Moment hierarchy for the mixed-spin (2, 1/2) Heisenberg model on a 1/9-depleted triangular lattice, J = (1, 1, 1)

Spins 2 (A sites) and 1/2 (B sites) sit on an infinite triangular lattice with 1/9 of its sites removed. Its 2D cell has eight sites (A1, A2, B1 to B6), and B2(1,0) is B2 shifted by (1,0) cells. Each cell's 21 bonds form three symmetry classes:
class 1, J₁ = 1: B1–B2(1,0), B1–B4, B2–B6, B3–B5, B3–B6(0,1), B4–B5(1,−1) (making hexagons)
class 2, J₂ = 1: A1–B1, A1–B2, A1–B3, A1–B4, A1–B5, A1–B6, A2–B1, A2–B2(1,0), A2–B3, A2–B4(0,1), A2–B5(1,0), A2–B6(0,1) (making a connected net)
class 3, J₃ = 1: B1–B3, B2–B5, B4–B6 (making dimers)
H = Σ J Sᵢ·Sⱼ counts each bond once, with ħ = 1. Bound the ground-state energy per site, e.

Bounds and proved ranges are rounded outwards (lower ends down, upper ends up). Gaps and percentages come from the printed numbers.

Let c₁, c₂, c₃ be the means of ⟨S·S⟩ over each class. Then e = 0.75 c₁ + 1.5 c₂ + 0.375 c₃. Squares give a first bound. Their four-spin terms cancel by S×S = iS, and an unbonded pair is given its extreme S·S.
Let S be B1's spin, and L₁ the sum over B2(1,0), B4, L₂ the sum over A1, A2 and L₃ the spin of B3. For U = −4.8 S − 0.3 L₁ − 0.5 L₂ − 0.3 L₃ + iS×(0.5 L₁ + L₂ + 0.6 L₃) and V = 2.4 + S·(0.5 L₁ + L₂ + 0.6 L₃),
  0 ≤ U†·U + V² = 23.04 + 9.53 S·L₁ + 17.2 S·L₂ + 10.8 S·L₃ + 0.2775 L₁² + 1.05 L₁·L₂ + 0.63 L₁·L₃ + L₂² + 1.2 L₂·L₃ + 0.36 L₃².
On average S·L₁ = 2c₁, S·L₂ = 2c₂, S·L₃ = c₃, L₁² ≤ 2, L₁·L₂ ≤ 2 + 2c₂, L₁·L₃ ≤ 0.5, L₂² ≤ 20, L₂·L₃ = 2c₂ and L₃² = 0.75, so 19.06 c₁ + 38.9 c₂ + 10.8 c₃ ≥ −46.28.
Multiplying by 0.03856 gives e ≥ −1.78456 + R, with the remainder R = 0.01505 c₁ + 0.00002 c₂ − 0.04145 c₃ (rounded away from zero). Since c₁ ≥ −3/4, c₂ ≥ −3/2 and c₃ ≤ 1/4, R ≥ −0.02168. So e ≥ −1.8063.

Any state bounds e from above. These repeat a unit along the given cell vectors, perhaps with commuting or disjoint gates on top, so that interval arithmetic can evaluate them on the infinite lattice.
optimized unit | repeated by | e ≤
eight unentangled spins | (1,0) (0,1) | −1.2187
eight spins with 21 commuting gates exp(−iθSᶻSᶻ), one a bond, in local axes | (1,0) (0,1) | −1.4652
two 12-site clusters | (1,1) (1,−2) | −1.4457
two 12-site clusters joined by one 4-site, four 3-site and one 2-site gate | (1,1) (1,−2) | −1.5219

The matrix ⟨P†Q⟩ over any list of operators is positive semidefinite in every state. A ground state averaged over symmetries keeps its energy, so entries can be equated under translations and 12 point operations, and many vanish or coincide by spin symmetries and time reversal. Optimizing over the remaining entries, or moments, is a semidefinite program, whose dual certificate is verified in interval arithmetic. Lists are centred on A1 and B1, with 1 included, and reach is the sum of an operator's sites' distances from the centre, in bonds. For example, with A1, B1, B2 as sites 0 to 2, the matrix's real part, summed over components, includes
P \ Q | S₀ | S₁ | S₂ | iS₀×S₁ | iS₀×S₂
S₀ | 6 | c₂ | c₂ | −c₂ | −c₂
S₁ | c₂ | 3/4 | ⟨S₁·S₂⟩ | c₂ | 0
S₂ | c₂ | ⟨S₁·S₂⟩ | 3/4 | 0 | c₂
iS₀×S₁ | −c₂ | c₂ | 0 | 3 − (1/2)c₂ | 6⟨S₁·S₂⟩ − Re⟨(S₀·S₁)(S₀·S₂)⟩
iS₀×S₂ | −c₂ | 0 | c₂ | 6⟨S₁·S₂⟩ − Re⟨(S₀·S₁)(S₀·S₂)⟩ | 3 − (1/2)c₂

rung | operators added (how many at each centre) | moments | e ≥ | relative gap to −1.5219 | uncertified c₁, c₂, c₃ | seconds
1 | Sᵢ to reach 1 (7+6) | 8 | −2.3438 | 54% | 0.58, −2.00, 0.58 | <0.1
2 | Sᵢ to reach 3 (34+31) | 50 | −2.3438 | 54% | 0.58, −2.00, 0.58 | <0.1
3 | Sᵢ·Sⱼ on bonds to reach 5 (54+53) | 225 | −1.7681 | 16% | 0.18, −1.33, 0.22 | 0.2
4 | Sᵢ×Sⱼ on bonds to reach 5 (54+53) | 563 | −1.5978 | 5.0% | 0.18, −1.22, 0.24 | 0.5
5 | rank-2 SᵢSⱼ on bonds to reach 5 (54+53) | 563 | −1.5978 | 5.0% | 0.18, −1.22, 0.24 | 0.7
6 | products of spins two steps apart to reach 2 (54+48) | 1207 | −1.5751 | 3.5% | 0.18, −1.20, 0.24 | 2
7 | three-spin products to reach 2 (60+40) | 1385 | −1.5649 | 2.8% | 0.19, −1.20, 0.25 | 3
8 | Sᵢ·Sⱼ on bonds to reach 6 (72+65); Sᵢ×Sⱼ on bonds to reach 6 (72+65); rank-2 SᵢSⱼ on bonds to reach 6 (72+65); three-spin products to reach 4 (216+180) | 4374 | −1.5591 | 2.4% | 0.19, −1.20, 0.25 | 38
Rank 2 is the symmetric traceless part of the tensor product, and pairs two steps apart get all three products. Three-spin products live on connected triples, as Sᵢ(Sⱼ·Sₖ) and Sᵢ·(Sⱼ×Sₖ). The levels of a two-arm star require 2c₂ ≥ −2.5, but rungs 1, 2 and 3 have −4.00, −4.00 and −2.66. Rung 4 has −2.44.

Starting from rung 7's −1.5649, each group of operators is either dropped or extended by one shell, and the extensions' gains were used to choose rung 8:
operators | e ≥ if dropped | next reach (how many) | moments | e ≥ if extended
Sᵢ | −1.5779 | 4 (55+53) | 1784 | −1.5644
Sᵢ·Sⱼ on bonds | −1.5678 | 6 (72+65) | 1492 | −1.5648
Sᵢ×Sⱼ on bonds | −1.5785 | 6 (72+65) | 1598 | −1.5642
rank-2 SᵢSⱼ on bonds | −1.5649 | 6 (72+65) | 1705 | −1.5649
products of spins two steps apart | −1.5715 | 3 (108+90) | 1815 | −1.5637
three-spin products | −1.5751 | 3 (132+108) | 1972 | −1.5607
Dropping Sᵢ×Sⱼ on bonds costs most, 0.0136 or 32% of that rung's gap. Of the extensions that were run, that of three-spin products gains most, 0.0042 or 9.8% of that rung's gap. Adding Sᵢ·Sⱼ on bonds gained 0.5757 at first, but only 0.0029 of that is lost by dropping them now.

Rung 8 raises the −1.8063 worked out above to −1.5591, with a separate certificate that isn't printed. So −1.5591 ≤ e ≤ −1.5219, which is 0.3032 to 0.3404 below the unentangled state's −1.2187. Diagonalizing 8 sites with periods (1,0) (0,1) gives an uncertified −1.5938, which the lower bound rules out for the infinite lattice. Minimizing and maximizing a mean under rung 7 and e ≤ −1.5219 bounds it too.
symmetry-averaged mean | rung 8, uncertified | best trial state | proved range
c₁ | 0.193 | 0.200 | 0.088 to 0.237
c₂ | −1.198 | −1.176 | −1.209 to −1.105
c₃ | 0.247 | 0.247 | ≥ 0.167
S·S on A1–A2 (2 steps) | 3.300 | not run | 2.348 to 3.793
S·S on A1–B1(−1,0) (2 steps) | −0.673 | not run | −0.947 to −0.186
S·S on A1–B1(0,−1) (3 steps) | −0.742 | not run | −1.000 to −0.338 (valid, but the solve stopped short)
S·S on A1–B2(0,1) (3 steps) | −0.655 | not run | not run
S·S on A1–A2(1,−1) (4 steps) | 2.957 | not run | not run

At other values of J₂, rung 7 and a state with commuting gates, its repeating unit and angles chosen afresh for each row, give these bounds, beside the rung's uncertified means:
J₂ | e ≥ | e ≤ | relative gap | c₁ | c₂ | c₃ | S·S on A1–A2
0.25 | −0.4994 | −0.4429 | 13% | −0.32 | −0.37 | −0.31 | 3.53
0.5 | −0.7212 | −0.6487 | 11% | −0.11 | −0.83 | −0.05 | 3.15
0.75 | −1.1174 | −1.0334 | 8.1% | 0.17 | −1.18 | 0.24 | 3.16
1.25 | −2.0156 | −1.8971 | 6.2% | 0.20 | −1.20 | 0.25 | 3.36
1.5 | −2.4674 | −2.3292 | 5.9% | 0.20 | −1.21 | 0.25 | 3.40
2 | −3.3721 | −3.1934 | 5.6% | 0.21 | −1.21 | 0.25 | 3.43